Three protons and three neutrons in the 0d5/2 shell with an attraction in J = 5 pairs alone: bounds on the lowest I = 1, T = 0 level

Three protons and three neutrons occupy one j = 5/2 orbit, a finite basis of 12 states. In MeV,
H = −n₅,
where n_J counts the pairs of angular momentum J = 0, …, 5 (isospin 1 for even J, 0 for odd). The lowest level thus has as many J = 5 pairs as its quantum numbers permit. Bound E, the lowest of the three levels with total spin I = 1 and isospin T = 0.

Bounds are rounded outwards (lower ones down, upper ones up). Gaps and percentages come from the printed numbers.

⟨H⟩ depends only on the mean n_J ≥ 0, so minimizing it under any conditions that every state obeys bounds E from below. There are 6·5/2 = 15 pairs, so E ≥ 15·(−1) = −15. Written as a sum over pairs, T² fixes Y = n₀ + n₂ + n₄ at T(T + 1)/2 + 3·6·4/8 = 9. Likewise I² fixes X = 2 n₁ + 6 n₂ + 12 n₃ + 20 n₄ + 30 n₅ at I(I + 1) + 6·4·j(j + 1) = 2 + 210 = 212. These sum rules give −6.00, at n₀ = 11/3, n₂ = 16/3 and n₅ = 6.

The square of the rank-k multipole operator (k = 2, …, 5) can't be negative. Recoupled into pairs, it is G_k = 6 + 2 Σ R_k(J) n_J ≥ 0, with R_k(J) = −6(−1)^J{5/2 5/2 J; 5/2 5/2 k} (a 6j symbol). The isovector one (k ≥ 1) is G′_k = 18 + 2 (Σ_(J even) − 3 Σ_(J odd)) R_k(J) n_J ≥ 0. The SO(5) quasi-spin Casimir gives n₀ = [(6 − v)(12 − v)/4 + t(t + 1)]/6 at seniority v and reduced isospin t. State counting allows (v, t) = (2, 0), (4, 1) and (6, 0), with n₀ = 5/3, 1 and 0, so n₀ ≤ 5/3.

Of these 10 inequalities the minimum violates three. Each step imposes the violated one that raises the bound most. Bounds come from the unrounded minima.
1. G′₁ = 18 − (70 n₀ − 186 n₁ + 46 n₂ − 66 n₃ − 10 n₄ + 150 n₅)/35 is −22.1 there. Imposing G′₁ ≥ 0 gives E ≥ −4.28, at n₁ ≈ 1.72, n₂ = 57/8, n₄ = 15/8 and n₅ ≈ 4.28. In its place, G₅ (which was −5.1) would give −5.32 and n₀ ≤ 5/3 would give −5.58.
2. G₄ = 6 + (42 n₀ − 6 n₁ − 21 n₂ + 19 n₃ − 7 n₄ + n₅)/21 is −2.04 there. Imposing G₄ ≥ 0 gains nothing, but moves the minimum to n₀ ≈ 0.6205, n₁ ≈ 1.723, n₂ ≈ 6.239, n₄ ≈ 2.141 and n₅ ≈ 4.277.
Now all 10 hold. The linear program's multipliers give a certificate, in which no term after the first is negative in this sector. Using Σ n_J = 15,
H = −479/112 + (5/14) n₃ + (5/64) G′₁ + (31/56) (Y − 9) − (1/112) (X − 212) ≥ −479/112.
Leaving out one group at a time, the linear program falls to −5.16 without the G′_k, and can spare seniority, the even-rank G_k or the odd-rank G_k.

Trial states in this sector bound E from above. One of greatest G₂, with n_J ≈ 1.22, 1.59, 3.83, 1.41, 3.95, 2.99, gives E ≤ −2.99. The best I = 1, T = 0 vector in 45 determinants (30 ms), with n_J ≈ 0.50, 1.14, 5.44, 1.65, 3.06, 3.20, gives E ≤ −3.20. The best vector's excess of 1.08 MeV over −4.28 comes from the certificate's terms (multiplier times value in the unrounded state), led by (5/14)·1.65 for n₃ (55%) and (5/64)·6.19 for G′₁ (45%).

For O of the form a†a†a† (T1) or a†a†a (T2), the three-body terms of O†O + OO† ≥ 0 cancel, which leaves 25 matrix conditions on the n_J, of size ≤ 6. Another minimum of the linear program violates 14, above all T2 at rank 3/2 and isospin 3/2. That one implies 33 n₀ + 55 n₁ + 15 n₂ + 132 n₃ + 45 n₄ − 125 n₅ ≥ 0, where step 2 has −229, and this cut alone gives −3.78. With all 25, a minimum (uncertified) has n_J ≈ 0.45, 1.39, 5.54, 1.24, 3.01, 3.36.
conditions | E ≥ | gap | time
sum rules | −6.00 | 280% | <1 ms
linear program | −4.28 | 108% | <1 ms
+ T1 | −3.44 | 24% | 10 ms
+ T2 | −3.37 | 17% | 30 ms
Gaps to the upper bound are shares of the 1 MeV spread of the pair energies. So −3.37 ≤ E ≤ −3.20 MeV, with the lower bound from the T2 row, whose own certificate isn't printed.

Adding ⟨H⟩ ≤ −3.2 and extremizing each n_J encloses its mean in the true lowest state.
J | linear program | + T1, T2
0 | 0.00 to 1.67 | 0.16 to 1.56
1 | 0.00 to 2.69 | 0.91 to 1.96
2 | 2.72 to 7.13 | 3.36 to 6.03
3 | 0.00 to 2.80 | 0.83 to 1.89
4 | 1.87 to 4.64 | 2.76 to 4.08
5 | 3.20 to 4.28 | 3.20 to 3.37